Concavity between exact solutions for a sextic potential on the line

(a) A particle on the line has H = −d²/dx² + V with V = x⁶ + 4x⁴ − x² (ħ²/2m = 1). E₀ is its lowest energy. Enclose E₀ using nearby potentials whose lowest states are known in closed form.
(b) As in (a), with V = 9x⁶/4 + 6x⁴ − 7x²/2.
(c) As in (a), with V = 9x⁶ + 12x⁴ − 11x².

Bounds, including those on roots, are rounded outwards (lower ones down, upper ones up). Gaps and percentages come from the rounded numbers as printed.

(a) The ground state has no node, so work among even states. By symmetry all formulas are written for x > 0.

Let λ be the coefficient of x² in V, here −1. The lowest level E(λ) is a minimum of linear functions, so it is concave. With φ = e^(−x⁴/4 − x²),
  Hφ = [(λ − 1)x² + 2]φ
  H(x²φ) = [(λ + 3)x⁴ + 10x² − 2]φ
  H(x⁴φ) = [(λ + 7)x⁶ + 18x⁴ − 12x²]φ
At λ = 1 − 4N, H keeps polynomials of degree N in x², times φ. The N + 1 eigenfunctions so found have at most N nodes in x > 0, so they are the lowest.

N = 0, λ = 1: E = 2.

N = 1, λ = −3: the matrix [[2, −2], [−4, 10]] has the characteristic polynomial E² − 12E + 12, with lowest root 6 − 2√6, between 1.101 and 1.1011.

N = 2, λ = −7: the matrix [[2, −2, 0], [−8, 10, −12], [0, −4, 18]] has the characteristic polynomial E³ − 30E² + 172E + 24, with lowest root between −0.1363 and −0.1362.

The chord from N = 0 to 1 lies under the curve, so E₀ ≥ (1/2)(2) + (1/2)(1.101) ≥ 1.5505. The chord from N = 2 to 1, continued, lies over it: E₀ ≤ (3/2)(1.1011) − (1/2)(−0.1363) ≤ 1.7198.

A trial state does better. Take ψ = (1 + 5x²/4)φ with φ = e^(−15x²/8), so that ψ′/φ = −75x³/16 − 5x/4. Averaging over the normalized φ², ⟨xⁿ⁺²⟩/⟨xⁿ⟩ = 2(n + 1)/15, so ⟨x²⟩ = 2/15, ⟨x⁴⟩ = 4/75, ⟨x⁶⟩ = 8/225, ⟨x⁸⟩ = 112/3375 and ⟨x¹⁰⟩ = 224/5625. Then
  norm = ⟨25x⁴/16 + 5x²/2 + 1⟩ = 1/12 + 1/3 + 1 = 17/12
  kinetic = ⟨5625x⁶/256 + 375x⁴/32 + 25x²/16⟩ = 25/32 + 5/8 + 5/24 = 155/96
  potential = ⟨25x¹⁰/16 + 35x⁸/4 + 151x⁶/16 + 3x⁴/2 − x²⟩ = 14/225 + 196/675 + 151/450 + 2/25 − 2/15 = 857/1350
and E₀ ≤ (155/96 + 857/1350)/(17/12) = 48587/30600 < 1.5879.

So 1.5505 ≤ E₀ ≤ 1.5879, a gap of 2.3% of the zero-point energy (1.64). Numerically (uncertified) E₀ ≈ 1.58052. On the same scale the lower bound misses it by 1.8%, and the upper bounds 1.7198 and 1.5879 by 8.5% and 0.45%.

(b) Let λ be the coefficient of x² in V, here −7/2. With φ = e^(−3x⁴/8 − x²),
  Hφ = [(λ + 1/2)x² + 2]φ
  H(x²φ) = [(λ + 13/2)x⁴ + 10x² − 2]φ
  H(x⁴φ) = [(λ + 25/2)x⁶ + 18x⁴ − 12x²]φ
At λ = −6N − 1/2, H keeps polynomials of degree N in x², times φ.

N = 0, λ = −1/2: E = 2.

N = 1, λ = −13/2: the matrix [[2, −2], [−6, 10]] has the characteristic polynomial E² − 12E + 8, with lowest root 6 − 2√7, between 0.7084 and 0.7085.

N = 2, λ = −25/2: the matrix [[2, −2, 0], [−12, 10, −12], [0, −6, 18]] has the characteristic polynomial E³ − 30E² + 140E + 216, with lowest root between −1.2142 and −1.2141.

The chord from N = 0 to 1 lies under the curve, so E₀ ≥ (1/2)(2) + (1/2)(0.7084) ≥ 1.3542. The chord from N = 2 to 1, continued, lies over it: E₀ ≤ (3/2)(0.7085) − (1/2)(−1.2142) ≤ 1.6699.

A trial state does better. Take ψ = (1 + 2x²)φ with φ = e^(−9x²/4), so that ψ′/φ = −9x³ − x/2. Averaging over the normalized φ², ⟨xⁿ⁺²⟩/⟨xⁿ⟩ = (n + 1)/9, so ⟨x²⟩ = 1/9, ⟨x⁴⟩ = 1/27, ⟨x⁶⟩ = 5/243, ⟨x⁸⟩ = 35/2187 and ⟨x¹⁰⟩ = 35/2187. Then
  norm = ⟨4x⁴ + 4x² + 1⟩ = 4/27 + 4/9 + 1 = 43/27
  kinetic = ⟨81x⁶ + 9x⁴ + x²/4⟩ = 5/3 + 1/3 + 1/36 = 73/36
  potential = ⟨9x¹⁰ + 33x⁸ + 49x⁶/4 − 8x⁴ − 7x²/2⟩ = 35/243 + 385/729 + 245/972 − 8/27 − 7/18 = 697/2916
and E₀ ≤ (73/36 + 697/2916)/(43/27) = 3305/2322 < 1.4234.

So 1.3542 ≤ E₀ ≤ 1.4234, a gap of 3.7% of the zero-point energy (1.87). Numerically (uncertified) E₀ ≈ 1.40750. On the same scale the lower bound misses it by 2.9%, and the upper bounds 1.6699 and 1.4234 by 14% and 0.85%.

(c) Let λ be the coefficient of x² in V, here −11. With φ = e^(−3x⁴/4 − x²),
  Hφ = [(λ + 5)x² + 2]φ
  H(x²φ) = [(λ + 17)x⁴ + 10x² − 2]φ
  H(x⁴φ) = [(λ + 29)x⁶ + 18x⁴ − 12x²]φ
At λ = −12N − 5, H keeps polynomials of degree N in x², times φ.

N = 0, λ = −5: E = 2.

N = 1, λ = −17: the matrix [[2, −2], [−12, 10]] has the characteristic polynomial E² − 12E − 4, with lowest root 6 − 2√10, between −0.3246 and −0.3245.

N = 2, λ = −29: the matrix [[2, −2, 0], [−24, 10, −12], [0, −12, 18]] has the characteristic polynomial E³ − 30E² + 44E + 792, with lowest root between −4.2112 and −4.2111.

The chord from N = 0 to 1 lies under the curve, so E₀ ≥ (1/2)(2) + (1/2)(−0.3246) ≥ 0.8377. The chord from N = 2 to 1, continued, lies over it: E₀ ≤ (3/2)(−0.3245) − (1/2)(−4.2112) ≤ 1.6189.

A trial state does better. Take ψ = (1 + 5x²/2)φ with φ = e^(−21x²/8), so that ψ′/φ = −105x³/8 − x/4. Averaging over the normalized φ², ⟨xⁿ⁺²⟩/⟨xⁿ⟩ = 2(n + 1)/21, so ⟨x²⟩ = 2/21, ⟨x⁴⟩ = 4/147, ⟨x⁶⟩ = 40/3087, ⟨x⁸⟩ = 80/9261 and ⟨x¹⁰⟩ = 160/21609. Then
  norm = ⟨25x⁴/4 + 5x² + 1⟩ = 25/147 + 10/21 + 1 = 242/147
  kinetic = ⟨11025x⁶/64 + 105x⁴/16 + x²/16⟩ = 125/56 + 5/28 + 1/168 = 29/12
  potential = ⟨225x¹⁰/4 + 120x⁸ + x⁶/4 − 43x⁴ − 11x²⟩ = 1000/2401 + 3200/3087 + 10/3087 − 172/147 − 22/21 = −1828/2401
and E₀ ≤ (29/12 − 1828/2401)/(242/147) = 47693/47432 < 1.0056.

So 0.8377 ≤ E₀ ≤ 1.0056, a gap of 5.7% of the zero-point energy (2.96). Numerically (uncertified) E₀ ≈ 0.96465. On the same scale the lower bound misses it by 4.3%, and the upper bounds 1.6189 and 1.0056 by 22% and 1.4%.